Stark shift of 3-hydroxyfuran at 40 kV/cm

Treat 3-hydroxyfuran (SMILES Oc1ccoc1), with the dihedral C(also bonded to H and O)–C–O–H near 180°, as a rigid rotor with principal axes a, b and c, ignoring nuclear spin and any torsion or inversion (whose tunnelling can average away a component of a real dipole). Its calculated dipole (B3LYP/def2-SVPD) is 0.37 D along the a axis and 1.96 D along the b axis. With no angular momentum about the field, a state is a function of the field's direction n = (x, y, z) in the frame (a, b, c). In GHz, with its rounded rotational constants, a coupling of 0.5034 per D·kV/cm and L = −i n×∇ on the unit sphere,

H = 9.22 L_x² + 3.54 L_y² + 2.56 L_z² − 7.5x − 39.5y.

Bound its lowest eigenvalue E, and how well 40 kV/cm orients the dipole. All claims are about this model, not about experiment.

Bounds, including derived ones and any figure marked "at least", are rounded outwards (lower ones down, upper ones up), and the field term's minimum is rounded down. Gaps and percentages come from the printed bounds.

The field term alone gives E ≥ −40.2058. To use the kinetic energy, take Barta's bound E ≥ min Hψ/ψ with ψ = exp(k·n). The linear part of this local energy is (6.1k_x − 7.5)x + (11.78k_y − 39.5)y, when k_z = 0, and the rest is −9.22(n×k)_x² − 3.54(n×k)_y² − 2.56(n×k)_z². Cancelling the linear part, with k ≈ (1.23, 3.35, 0), proves E ≥ −109.1, worse than before. The better choice k = (0.3, 1.3, 0) has

Hψ/ψ ≈ −5.67x − 24.186y − 4.326x² + 1.997xy − 0.23y² − 15.9z².

Add 15.91(x² + y² + z² − 1), which is zero, and complete the squares:

11.58(x + 0.08619y − 0.2447)² + 15.59(y − 0.7598)² + 0.0096z² − 25.607.

Done in exact fractions, this gives E ≥ −25.61.

From above, k = (0.5, 1.8, 0) has |⟨n⟩| = coth 2|k| − 1/(2|k|) = 0.733494, with |k| = 1.86815, and energy (0.733494/1.86815)(3.05·0.5² + 5.89·1.8² − 7.5·0.5 − 39.5·1.8). Hence E ≤ −21.59.

For a convergent ladder, keep the spherical harmonics up to J, and within the rest replace the field term by its minimum, about −40.2058. That lowers H and leaves only shell J + 1 coupled; higher shells lie above 2.56(J + 2)(J + 3) − 40.2058. At J = 0 the coupled levels solve E = −7.5²/[3(−34.11 − E)] − 39.5²/[3(−28.43 − E)], the rest of shell 1 lies at −27.45, and the bound is the least of all these.

J | lower | Ritz (upper) | gap/|E| | time
0 | −42 | 0 | 191% | 5 ms
1 | −31 | −18 | 59% | 6 ms
2 | −22.9 | −21.5 | 6.4% | 6 ms
3 | −22.007 | −21.951 | 0.25% | 6 ms
4 | −21.9814 | −21.9796 | 0.0082% | 9 ms
5 | −21.980752 | −21.980719 | 0.00015% | 9 ms
6 | −21.980744 | −21.980743 | 4.5×10⁻⁶% | 10 ms

So the exponentials miss E by 17% from below and 1.8% from above, and the ladder passes them at J = 2 and J = 3. Second-order perturbation theory, −(7.5²/6.1 + 39.5²/11.78)/3 = −47.2, is too low by at least 25. Harmonic libration about the field, with quanta 14.35 and 26.94, gives half their sum less 40.2058, or −19.56, too high by at least 2.4. Taken alone, the dipole along a gives [−2.4124, −2.4123] and the dipole along b gives [−21.311, −21.310]; their sum is too low by at least 1.7.

E is concave in the field, and its slope against the relative field is −√(7.5² + 39.5²)⟨cos⟩, for the angle between dipole and field. At 39.6 and 40.4 kV/cm it is at least −21.68377 and −22.27827, against at most −21.98074 midway. So (−21.68377 + 21.98074)/0.01 ≤ √(7.5² + 39.5²)⟨cos⟩ ≤ (−21.98074 + 22.27827)/0.01, and for 3-hydroxyfuran ⟨cos⟩ lies in [0.7386, 0.7401]. The last Ritz state has ⟨n⟩ = (0.177, 0.719, 0), uncertified, for a dipole along (0.187, 0.982, 0). The next eigenvalue of this H, 6.1 above E without a field, lies in [−7.886428, −7.886418] by the last row's matrices, which is 14.0943 to 14.0944 above it.

Gaps and ratios use the printed bounds unless stated. Intermediate decimals and uncertified values are each rounded from full precision. The comparisons with E use the table's best bounds, which are tighter than the worked exponentials'.